Ground-state phase diagram of the Ising model on the Shastry–Sutherland lattice

The infinite Shastry–Sutherland lattice has sites (1,−2), (−2,−1), (2,1), (−1,2), repeated with periods (6,0) and (0,6), with metric R² = x² + y². Each site has a spin σ = ±1, and H = Σ J σᵢσⱼ + Σ Y σᵢσⱼσₖσₗ, counting each pair once, with couplings labelled by symmetry class. Y acts on every image of the 4-site cluster (1,−2), (4,−1), (2,1), (−1,2) (2 per site).

class | R² | example | pairs per site
1 | 8 | (4,−1) to (2,1) | 1/2
2 | 10 | (2,1) to (−1,2) | 2
3 | 20 | (−2,−1) to (2,1) | 1

Bound the ground-state energy per site, E₀, for all real J₁, J₂, J₃ and Y.

With spatial averages C = ⟨σᵢσⱼ⟩ and U = ⟨σᵢσⱼσₖσₗ⟩, the energy per site is E = (1/2)J₁C₁ + 2J₂C₂ + J₃C₃ + 2YU. An inequality that holds in every state of a small cluster can be averaged over all the cluster's symmetry images. That makes it a linear constraint on these moments in any configuration, periodic or not. Below, a, b, c, … are the values on a cluster's sites, in order, and brackets give the classes of their pairs.

On the right triangle a (1,−2), b (2,1), c (−1,2) [ab, bc in class 2; ac in 3], ⟨(a−b+c)²⟩ = 3 − 4C₂ + 2C₃ ≥ 1, as the sum is odd, so L₁ = 1 − 2C₂ + C₃ ≥ 0.
On the sites of L₁, (a+b+c)² ≥ 1 gives L₂ = 1 + 2C₂ + C₃ ≥ 0.
On the triangle a (2,1), b (−1,2), c (1,4) [bc in 1; ab, ac in 2], (b+c−a)² ≥ 1 gives L₃ = 1 + C₁ − 2C₂ ≥ 0.
On the sites of L₃, (a+b+c)² ≥ 1 gives L₄ = 1 + C₁ + 2C₂ ≥ 0.
On a (1,−2), b (4,−1), c (2,1), d (−1,2), add these lines, whose means follow the arrows:
  −bc → −C₁
  −ad → −C₃
  abcd → U
Over 2⁴ states the least sum is −1, so L₅ = 1 − C₁ − C₃ + U ≥ 0.
On the sites of L₅, add:
  −bc → −C₁
  ad → C₃
  −abcd → −U
Over 2⁴ states the least sum is −1, so L₆ = 1 − C₁ + C₃ − U ≥ 0.
On the sites of L₅, add:
  −(ab + cd) → −2C₂
  abcd → U
Over 2⁴ states the least sum is −1, so L₇ = 1 − 2C₂ + U ≥ 0.
On the sites of L₅, add:
  ab + cd → 2C₂
  abcd → U
Over 2⁴ states the least sum is −1, so L₈ = 1 + 2C₂ + U ≥ 0.
On the sites of L₅, add:
  bc → C₁
  −ad → −C₃
  −abcd → −U
Over 2⁴ states the least sum is −1, so L₉ = 1 + C₁ − C₃ − U ≥ 0.
On the sites of L₅, add:
  bc → C₁
  ad → C₃
  abcd → U
Over 2⁴ states the least sum is −1, so L₁₀ = 1 + C₁ + C₃ + U ≥ 0.
On a (1,−2), b (4,−1), c (2,1), d (−1,2), e (1,4), add:
  2bc + de → 3C₁
  −2(ab + ac + cd) → −6C₂
  2ad → 2C₃
  be − bd → 0, in a further class 5, with R² = 34
  2abcd → 2U
Over 2⁵ states the least sum is −3, so L₁₁ = 3 + 3C₁ − 6C₂ + 2C₃ + 2U ≥ 0.
On the sites of L₁₁, add:
  2bc + de → 3C₁
  2(ab + ac + cd) → 6C₂
  2ad → 2C₃
  bd − be → 0, in class 5
  2abcd → 2U
Over 2⁵ states the least sum is −3, so L₁₂ = 3 + 3C₁ + 6C₂ + 2C₃ + 2U ≥ 0.
On a (−1,−4), b (1,−2), c (−2,−1), d (4,−1), e (−4,1), f (2,1), g (−1,2), k (1,4), add:
  2(ab + ce + df + gk) → 8C₁
  −2(ac + bd + eg + fk) − 4(bc + bf + cg + fg) → −24C₂
  4(bg + cf) → 8C₃
  ad + ae + dk + ek − (af + be + ck + dg) → 0, in class 5
  3(abcf + bceg + bdfg + cfgk) → 12U
Over 2⁸ states the least sum is −12, so L₁₃ = 3 + 2C₁ − 6C₂ + 2C₃ + 3U ≥ 0.
On the sites of L₁₃, add:
  2(ab + ce + df + gk) → 8C₁
  4(bc + bf + cg + fg) + 2(ac + bd + eg + fk) → 24C₂
  4(bg + cf) → 8C₃
  af + be + ck + dg − (ad + ae + dk + ek) → 0, in class 5
  3(abcf + bceg + bdfg + cfgk) → 12U
Over 2⁸ states the least sum is −12, so L₁₄ = 3 + 2C₁ + 6C₂ + 2C₃ + 3U ≥ 0.

These enclose a polytope with 9 vertices. As E is linear, its least value at a vertex bounds E₀ from below.

vertex | k with Lₖ = 0 | C₁ | C₂ | C₃ | U | E
I | 1, 3, 5, 6, 7, 9 | 1 | 1 | 1 | 1 | (J₁ + 4J₂ + 2J₃ + 4Y)/2
II | 2, 4, 5, 6, 8, 9 | 1 | −1 | 1 | 1 | (J₁ − 4J₂ + 2J₃ + 4Y)/2
III | 1, 2, 3, 4, 6, 9, 10, 11, 12 | −1 | 0 | −1 | 1 | (4Y − J₁ − 2J₃)/2
IV | 1, 2, 5, 6, 7, 8, 10, 13, 14 | 1 | 0 | −1 | −1 | (J₁ − 2J₃ − 4Y)/2
V | 1, 3, 7, 11, 13 | 0 | 1/2 | 0 | 0 | J₂
VI | 2, 4, 8, 12, 14 | 0 | −1/2 | 0 | 0 | −J₂
VII | 3, 4, 5, 7, 8, 9, 10, 11, 12, 13, 14 | −1 | 0 | 1 | −1 | (2J₃ − J₁ − 4Y)/2
VIII | 1, 10, 11, 13 | −1/7 | 1/7 | −5/7 | −1/7 | (4J₂ − J₁ − 10J₃ − 4Y)/14
IX | 2, 10, 12, 14 | −1/7 | −1/7 | −5/7 | −1/7 | (−J₁ − 4J₂ − 10J₃ − 4Y)/14

Periodic structures realize these:
I: σ = +1 everywhere.
II: σ = −1 only where x ≡ 1 mod 2 (4-site cell).
III: σ = −1 only where x ≡ 2 mod 3 (4-site cell).
IV: σ = −1 only where x + y ≡ 1 mod 4 (8-site cell).
V: σ = −1 only where y ≡ 1, 2, 4, 5 mod 12 (8-site cell).
VI: σ = −1 only where y ≡ 1, 4, 8, 11 mod 12 (8-site cell).
VII: σ = −1 only where 3x − y ≡ 1, 11 mod 12 (8-site cell).

No structure was found for VIII or IX, so the bounds do not meet everywhere. At J₁ = 4, J₂ = 1, J₃ = 2, Y = 1, for example, IX and III give −16/7 ≤ E₀ ≤ −2, a gap of 2.9% of the range of the realized vertices' energies, −2 to 8. A structure found away from the vertices narrows this gap. A realized vertex is a ground state wherever no adjacent vertex (in brackets) is lower, for example:
V: J₁ + 2J₂ + 2J₃ + 4Y ≥ 0 (I), 4Y ≥ J₁ + 2J₂ + 2J₃ (III), J₁ ≥ 2J₂ + 2J₃ + 4Y (IV), 2J₃ ≥ J₁ + 2J₂ + 4Y (VII), J₁ + 10J₂ + 10J₃ + 4Y ≤ 0 (VIII).
VI: J₁ + 2J₃ + 4Y ≥ 2J₂ (II), 2J₂ + 4Y ≥ J₁ + 2J₃ (III), J₁ + 2J₂ ≥ 2J₃ + 4Y (IV), 2J₂ + 2J₃ ≥ J₁ + 4Y (VII), 10J₂ ≥ J₁ + 10J₃ + 4Y (IX).
VII: J₁ + 2J₂ + 4Y ≥ 0 (I), J₁ + 4Y ≥ 2J₂ (II), 2Y ≥ J₃ (III), J₁ ≥ 2J₃ (IV), J₁ + 2J₂ + 4Y ≥ 2J₃ (V), J₁ + 4Y ≥ 2J₂ + 2J₃ (VI), 3J₁ + 2J₂ + 12Y ≥ 12J₃ (VIII), 3J₁ + 12Y ≥ 2J₂ + 12J₃ (IX).

The last table starts from the box in which each moment has its own range, and admits the Lₖ by cluster size. It counts the region's vertices and those that a structure realizes. The searches whose results were kept took 0.5 s.

inequalities | vertices | realized | relative volume
none | 16 | 2 | 9.33
up to 3 sites | 10 | 5 | 3.11
up to 4 sites | 7 | 5 | 1.04
up to 5 sites | 9 | 7 | 1.01
up to 8 sites | 9 | 7 | 1.00